Choosing moments to bound the energy of an acyclic C₁₁H₁₃ anion in the Hubbard model

The neutral parent is C₁₁H₁₃, with the SMILES [CH2]C(=C)C(C=C)=C(C=C)C=C. Its 11 carbons, numbered in that order, have one π orbital each, and the 10 bonds are 1–2–3, 4–5–6, 7–8–9, 10–11, 2–4, 4–7 and 7–10. The Hamiltonian is H = −t Σ hᵢⱼ + U Σ nᵢ↑nᵢ↓, where hᵢⱼ = Σσ (c†ᵢσ cⱼσ + h.c.) hops along a bond. Here t = 1 and U = 1, so energies are in units of t.

E₀ is the lowest energy of this finite lattice model with 12 π electrons. Which of nine families of constraints raise a lower bound on it most?

Bounds are rounded outwards (lower ones down, upper ones up). Unless stated otherwise, gaps and percentages come from the printed numbers.

The Hückel levels are ±2.226, ±1.602, ±1.168, ±1, ±0.340 and 0, so 12 free electrons close a shell below a gap of 0.340, at a total of −12.67. With the interaction, the best determinant found gives E₀ ≤ −9.3071, and a Lanczos vector of spin 0 over 213,444 determinants gives E₀ ≤ −9.5381. Their difference, 0.2310, serves as the correlation energy.

A ground state makes the matrix ⟨A†B⟩ positive semidefinite for A, B in any list of operators, and has ⟨A†(Σnᵢ − 12)⟩ = 0, so the least ⟨H⟩ under these conditions is a lower bound. The first list has 1, cᵢσ, nᵢ, nᵢ↑nᵢ↓, cᵢ↑cᵢ↓, the spins Sᵢ and their adjoints. Averaging over spin rotations and the four permutations of the atoms that preserve H leaves 237 unknown moments, and the bound is −11.6709. No state has the optimal moments found. They make atom 2 empty, single and double with probabilities p₀ = 0.000, p₁ = 1.000 and p₂ = 0.000, for which Cauchy–Schwarz limits √(⟨h₁₂⟩² + ⟨h₂₃⟩² + ⟨h₂₄⟩²) to √(8p₁)(√p₀ + √p₂) = 0.00, yet they have √(1.298² + 1.298² + 0.763²) = 1.99.

At atom 2 the equations of motion are
  [c₂↑, H] = −c₁↑ − c₃↑ − c₄↑ + n₂↓c₂↑,
  [n₂↓c₂↑, H] = n₂↓c₂↑ − (n₂↓c₁↑ − S⁻₂c₁↓ + c†₁↓c₂↑c₂↓) − (n₂↓c₃↑ − S⁻₂c₃↓ + c†₃↓c₂↑c₂↓) − (n₂↓c₄↑ − S⁻₂c₄↓ + c†₄↓c₂↑c₂↓).
They suggest some of these nine candidates, each taken together with adjoints, spin-rotated images and i ↔ j:
- Hubbard operators: nᵢ↓cᵢ↑ on the 11 atoms
- bond hops: c†ᵢσ cⱼσ′ on the 10 bonds
- spin-dressed electrons: Sᶻᵢcⱼ↑ + S⁻ᵢcⱼ↓ on the 10 bonds
- charge-dressed electrons: nᵢcⱼ↑ on the 10 bonds
- spin twists: Sᵢ×Sⱼ on the 10 bonds
- spin-dressed Hubbard operators: Sᶻᵢ(nⱼ↓ − ½)cⱼ↑ + S⁻ᵢ(nⱼ↑ − ½)cⱼ↓ on the 10 bonds
- distant spin dressings: Sᶻᵢcₖ↑ + S⁻ᵢcₖ↓ on the 12 pairs i, k two bonds apart
- distant hops: c†ᵢσ cₖσ′ on the 12 pairs i, k two bonds apart
- two-site density matrices: ρ ⪰ 0 on the 10 bonds

Each round tries every candidate left. The table gives the share of the remaining gap that it closes, and the best is kept. A row ends when its family is kept. We stop after six rounds. Figures for sets whose bounds aren't printed use unrounded values.

candidate | round 1 | round 2 | round 3 | round 4 | round 5 | round 6
Hubbard operators | 87%
bond hops | 76% | 12% | 14% | 6% | 4% | 4%
spin-dressed electrons | 0% | 61%
charge-dressed electrons | 56% | 23% | 29% | 17% | 10%
spin twists | 0% | 0% | 0% | 0.4% | 0.4% | 0%
spin-dressed Hubbard operators | 0% | 9% | 34% | 32%
distant spin dressings | 0% | 51% | 54%
distant hops | 0% | 3% | 4% | 0% | 0.1% | 0.1%
two-site density matrices | 44% | 10% | 13% | 2% | 5% | 4%

round | added | moments | largest block | seconds for the kept set | E₀ ≥ | gap/correlation energy
1 | Hubbard operators | 330 | 16 | 0.1 | −9.8255 | 124%
2 | spin-dressed electrons | 608 | 30 | 0.3 | −9.6504 | 49%
3 | distant spin dressings | 1106 | 46 | 1.5 | −9.5903 | 23%
4 | spin-dressed Hubbard operators | 1646 | 60 | 4.4 | −9.5735 | 15%
5 | charge-dressed electrons | 2328 | 74 | 10 | −9.5700 | 14%
6 | two-site density matrices | 2328 | 74 | 13 | −9.5687 | 13%

The spin-dressed electrons work together with the Hubbard operators: they raise the bound by under 0.001 in round 1, but by 0.1751 in round 2. Once the Hubbard operators are in, the gain from bond hops falls from 1.628 to 0.035. Leaving one family out of the final set multiplies its gap by 7.4 (Hubbard operators), 2.9 (spin-dressed electrons), 1.96 (distant spin dressings), 1.41 (spin-dressed Hubbard operators), 1.11 (charge-dressed electrons) and 1.04 (two-site density matrices).

Here are some uncertified moments of the optima found, beside the symmetry-averaged trial state's. Spin correlations are left out where the energy needn't fix them yet.

moment | round 1 | round 2 | round 6 | trial state
⟨n₁⟩ | 1.143 | 1.251 | 1.346 | 1.436
⟨n₂⟩ | 1.064 | 1.074 | 1.068 | 1.074
⟨n₄⟩ | 1.098 | 1.064 | 1.032 | 0.993
⟨n₅⟩ | 1.051 | 1.029 | 1.013 | 1.001
⟨n₆⟩ | 1.112 | 1.071 | 1.033 | 0.998
⟨n₇⟩ | 1.097 | 1.074 | 1.052 | 1.023
⟨n₈⟩ | 1.045 | 1.023 | 1.012 | 1.003
⟨n₁↑n₁↓⟩ | 0.188 | 0.308 | 0.400 | 0.480
⟨n₂↑n₂↓⟩ | 0.260 | 0.261 | 0.260 | 0.265
⟨n₄↑n₄↓⟩ | 0.224 | 0.233 | 0.227 | 0.215
⟨n₅↑n₅↓⟩ | 0.229 | 0.220 | 0.215 | 0.209
⟨n₆↑n₆↓⟩ | 0.210 | 0.208 | 0.201 | 0.191
⟨n₇↑n₇↓⟩ | 0.238 | 0.244 | 0.244 | 0.232
⟨n₈↑n₈↓⟩ | 0.223 | 0.216 | 0.214 | 0.209
⟨h₁₂⟩ | 1.273 | 1.255 | 1.256 | 1.266
⟨h₂₄⟩ | 0.783 | 0.801 | 0.794 | 0.773
⟨h₄₅⟩ | 1.016 | 1.005 | 0.958 | 0.912
⟨h₄₇⟩ | 1.094 | 1.138 | 1.212 | 1.296
⟨h₅₆⟩ | 1.599 | 1.614 | 1.664 | 1.707
⟨h₇₈⟩ | 0.956 | 0.951 | 0.919 | 0.881
⟨h₈₉⟩ | 1.641 | 1.659 | 1.690 | 1.725
⟨S₁·S₂⟩ | – | −0.186 | −0.174 | −0.171
⟨S₂·S₄⟩ | – | −0.076 | −0.070 | −0.065
⟨S₄·S₅⟩ | – | −0.131 | −0.110 | −0.096
⟨S₄·S₇⟩ | – | −0.146 | −0.168 | −0.197
⟨S₅·S₆⟩ | – | −0.327 | −0.342 | −0.356
⟨S₇·S₈⟩ | – | −0.120 | −0.100 | −0.088

With the multipliers checked in interval arithmetic, the families kept give −9.5687 ≤ E₀ ≤ −9.5381. For other values of U, here is the bracket with the first list and Hubbard operators, and the share of it that one more family closes.

U | 2 | 4 | 8 | 16
E₀ ≤ | −6.927 | −2.876 | 3.073 | 12.359
E₀ ≥ | −7.613 | −4.017 | 1.559 | 10.695
bond hops | 10% | 10% | 6% | 3%
spin-dressed electrons | 52% | 52% | 53% | 57%
charge-dressed electrons | 17% | 19% | 24% | 39%
spin twists | 0% | 0% | 0% | 0%
spin-dressed Hubbard operators | 9% | 11% | 19% | 32%
distant spin dressings | 40% | 35% | 33% | 31%
distant hops | 0% | 0% | 0% | 0%
two-site density matrices | 6% | 12% | 33% | 60%